Is there a gap in a chain of 3 species with biased exchange?

Each site of an infinite chain has the states |0⟩, |1⟩, |2⟩, and H = Σhᵢ, where hᵢ acts on 2 consecutive sites as P₁ + 3P₂ + (1/4)P₃, with orthogonal projectors on
P₁: |02⟩ − 4|20⟩
P₂: |12⟩ − 2|21⟩
P₃: the span of |11⟩, |22⟩
Bound Δ, the infimum of the positive spectrum over all finite defects and domain walls between zero-energy states.

All bounds are rounded outwards (lower ones down, upper ones up). The percentage width comes from the printed bounds, as does the percentage after “at least”, which is rounded down.

The moves conserve the counts N(1) and N(2). Up to period 3, the repeating patterns on which no term acts are 0, 01 and 001.

Upper bounds. H maps a finite defect in such patterns only to other shapes and positions of it, and any positive level among these is at least Δ (z is the Bloch phase per step, tried at ±1). A search of hundreds of defects for low levels gave these examples:
- …000 2 000… only hops, in steps of 1. On it 17H = 17 − 4z − 4z⁻¹. At z = 1 this is 9/17.
- …0101 2 0101… and …1010 2 1010… form a closed class, which travels in steps of 2. On it 85H = [[131,−102−20z⁻¹], [−102−20z,209]]. At z = 1 the lowest level is (170 − √16405)/85 ≤ 0.4932.
- …000 11 000… cannot move. On it H = 1/4.

On 3 sites, h₁+h₂ splits the strings on which it acts into connected classes:
002 020 200: [[1,−4,0], [−4,17,−4], [0,−4,16]]/17, eigenvalues 0, 13/17, 21/17
011 (and 1 more with this spectrum): 1/4
012 021 201: [[51,−102,0], [−102,209,−20], [0,−20,80]]/85, characteristic polynomial x(85x² − 340x + 243), eigenvalues 0, 0.932, 3.07
022 202 220: [[21,−16,0], [−16,68,−16], [0,−16,81]]/68, characteristic polynomial 4624x³ − 11560x² + 8125x − 1317, eigenvalues 0.231, 0.902, 1.37
102 120 210: [[5,−20,0], [−20,131,−102], [0,−102,204]]/85, characteristic polynomial x(85x² − 340x + 207), eigenvalues 0, 0.749, 3.25
111 (and 1 more with this spectrum): 1/2
112 121 211 (and 1 more with this spectrum): [[17,−24,0], [−24,60,−24], [0,−24,53]]/20, characteristic polynomial 400x³ − 2600x² + 3949x − 687, eigenvalues 0.199, 2.01, 4.29

A short certificate, checked exactly, is M = 0.9{h₁,h₂} + 0.1{h₂,h₃} + {h₁,h₃} + ΣᵢΣ_P aᵢ(P) g(P) Pᵢ ≥ 0, where h = Σg(P) P:
projector | g | a₁, a₂, a₃ | g − Σa
P₁ | 1 | 0.28, 0.49, 0.01 | 0.22
P₂ | 3 | 1.1, 1.3, 0.38 | 0.22
P₃ | 1/4 | 0.01, 0.01, 0.01 | 0.22
The anticommutators have total weight 1 at each distance up to 2, as in H², and farther terms commute and have products ≥ 0. So the translates of M add up to at most H² − 0.22H, and Δ ≥ 0.22.

Lower bounds. Let εₘ be the least nonzero level of m consecutive terms with open ends. Terms more than 1 apart commute, so their products are ≥ 0, and ‖h‖ ≤ 3. Squaring the block and adding its translates, as Knabe did, then gives Δ ≥ (mεₘ − 3)/(m − 1), which no length below makes positive. More flexibly, a semidefinite program makes Σᵢⱼhᵢhⱼ/(m − |i − j|) − γΣhᵢ/m + Y⊗1 − 1⊗Y ≥ 0 on the block, where Y acts on the excited states of m − 1 terms, within each class of strings that they connect. Over all translates Y cancels and only distant products are missing, so H² ≥ γH and Δ ≥ γ.
m | largest matrix | εₘ ≥ | in the class of | unknowns in Y | γ | seconds
2 | 3 | 0.1993 | 112 | 4 | 0.177 | 0.04
3 | 6 | 0.1952 | 0122 | 31 | 0.2455 | 0.1
4 | 10 | 0.1937 | 10122 | 173 | 0.24906 | 0.2
5 | 20 | 0.1935 | 010122 | 910 | 0.249931 | 0.7
6 | 35 | 0.1935 | 1010122 | 4760 | 0.249985 | 20
7 | 70 | 0.1935 | 01010122 | – | not run | 0.5

What mattered at m = 5. Each version of that inequality is limited by a worst block state (uncertified), whose products at distance 0, 1, … add up to about the best γ, in units of its energy. With Y = 0 it has <1, 1, 4, 10, 85% of its energy on successive terms, whereas Y forces equal shares.
version | % of its energy in the leading parts of h | products by distance | γ
Y = 0 | P₃: 92, P₂: 4, P₁: 4 | 0.391, −0.235, ≈0, ≈0, ≈0 | 0.156
no products beyond distance 1 | P₃: 100, the rest: <1 | 0.250, −0.001 | 0.24989
full | P₃: 100 | 0.250, −0.0002, ≈0, ≈0, ≈0 | 0.249931

So 0.249985 ≤ Δ ≤ 1/4, a width of 0.0060% of the upper bound. The level ε₇ ≤ 0.1936, with ≈0, ≈0, ≈0, <1, 1, 9, 90% of its energy on successive terms, lies at least 22% below Δ: the ends put it inside the bulk gap.